Ground-state phase diagram of the Ising model on the square lattice

The infinite square lattice consists of the integer points (x, y), with metric R² = x² + y². Each site has a spin σ = ±1, and H = Σ J σᵢσⱼ, counting each pair once, with couplings labelled by symmetry class.

class | R² | example | pairs per site
1 | 1 | (0,0) to (1,0) | 2
2 | 2 | (0,0) to (1,1) | 2
3 | 4 | (0,0) to (2,0) | 2

Bound the ground-state energy per site, E₀, for all real J₁, J₂ and J₃.

With spatial averages C = ⟨σᵢσⱼ⟩, the energy per site is E = 2J₁C₁ + 2J₂C₂ + 2J₃C₃. An inequality that holds in every state of a small cluster can be averaged over all the cluster's symmetry images. That makes it a linear constraint on these moments in any configuration, periodic or not. Below, a, b, c, … are the values on a cluster's sites, in order, and brackets give the classes of their pairs.

On the straight row a (0,0), b (1,0), c (2,0) [ab, bc in class 1; ac in 3], ⟨(a−b+c)²⟩ = 3 − 4C₁ + 2C₃ ≥ 1, as the sum is odd, so L₁ = 1 − 2C₁ + C₃ ≥ 0.
On the right triangle a (0,0), b (1,0), c (0,1) [ab, ac in 1; bc in 2], (b+c−a)² ≥ 1 gives L₂ = 1 − 2C₁ + C₂ ≥ 0.
On (0,0), (2,0), (1,1) [ac, bc in 2; ab in 3], (a+b−c)² ≥ 1 gives L₃ = 1 − 2C₂ + C₃ ≥ 0.
On the sites of L₁, (a+b+c)² ≥ 1 gives L₄ = 1 + 2C₁ + C₃ ≥ 0.
On the sites of L₂, (a+b+c)² ≥ 1 gives L₅ = 1 + 2C₁ + C₂ ≥ 0.
On the centred square a (0,−1), b (−1,0), c (0,0), d (1,0), e (0,1) [ac, bc, cd, ce in 1; ab, ad, be, de in 2; ae, bd in 3], ⟨(a+b−c+d+e)²⟩ = 5 − 8C₁ + 8C₂ + 4C₃ ≥ 1, so L₆ = 1 − 2C₁ + 2C₂ + C₃ ≥ 0.
On the sites of L₆, ⟨(a+b+c+d+e)²⟩ = 5 + 8C₁ + 8C₂ + 4C₃ ≥ 1, so L₇ = 1 + 2C₁ + 2C₂ + C₃ ≥ 0.

These, with the obvious 1 − C₃ ≥ 0, enclose a polytope with 6 vertices. As E is linear, its least value at a vertex bounds E₀ from below.

vertex | k with Lₖ = 0 | C₁ | C₂ | C₃ | E
I | 1, 2, 3 | 1 | 1 | 1 | 2J₁ + 2J₂ + 2J₃
II | 2, 5, 6, 7 | 0 | −1 | 1 | 2J₃ − 2J₂
III | 3, 4, 5 | −1 | 1 | 1 | 2J₂ + 2J₃ − 2J₁
IV | 1, 2, 6 | 1/2 | 0 | 0 | J₁
V | 1, 3, 4, 6, 7 | 0 | 0 | −1 | −2J₃
VI | 4, 5, 7 | −1/2 | 0 | 0 | −J₁

Periodic structures realize these:
I: σ = +1 everywhere.
II: σ = −1 only where y ≡ 0 mod 2 (2-site cell).
III: σ = −1 only where x + y ≡ 0 mod 2 (2-site √2×√2 cell).
IV: σ = −1 only where y ≡ 0, 1 mod 4 (4-site cell).
V: σ = −1 only where x − y ≡ 0, 1 mod 4 (4-site cell).
VI: σ = −1 only where 2x + y ≡ 0, 1 mod 4 (4-site cell).

As all 6 are realized, the bound is always exact. A realized vertex is a ground state wherever no adjacent vertex (in brackets) is lower:
I: J₁ + 2J₂ ≤ 0 (II), J₁ ≤ 0 (III), J₁ + 2J₂ + 2J₃ ≤ 0 (IV), J₁ + J₂ + 2J₃ ≤ 0 (V).
II: J₁ + 2J₂ ≥ 0 (I), 2J₂ ≥ J₁ (III), J₁ + 2J₂ ≥ 2J₃ (IV), J₂ ≥ 2J₃ (V), 2J₂ ≥ J₁ + 2J₃ (VI).
III: J₁ ≥ 0 (I), J₁ ≥ 2J₂ (II), J₁ ≥ J₂ + 2J₃ (V), J₁ ≥ 2J₂ + 2J₃ (VI).
IV: J₁ + 2J₂ + 2J₃ ≥ 0 (I), 2J₃ ≥ J₁ + 2J₂ (II), J₁ + 2J₃ ≤ 0 (V).
V: J₁ + J₂ + 2J₃ ≥ 0 (I), 2J₃ ≥ J₂ (II), J₂ + 2J₃ ≥ J₁ (III), J₁ + 2J₃ ≥ 0 (IV), 2J₃ ≥ J₁ (VI).
VI: J₁ + 2J₃ ≥ 2J₂ (II), 2J₂ + 2J₃ ≥ J₁ (III), J₁ ≥ 2J₃ (V).

The last table starts from the box in which each moment has its own range, and admits the Lₖ by cluster size. It counts the region's vertices and those that a structure realizes. The searches whose results were kept took 0.3 s.

inequalities | vertices | realized | relative volume
none | 8 | 2 | 4.80
up to 3 sites | 5 | 4 | 1.20
up to 5 sites | 6 | 6 | 1.00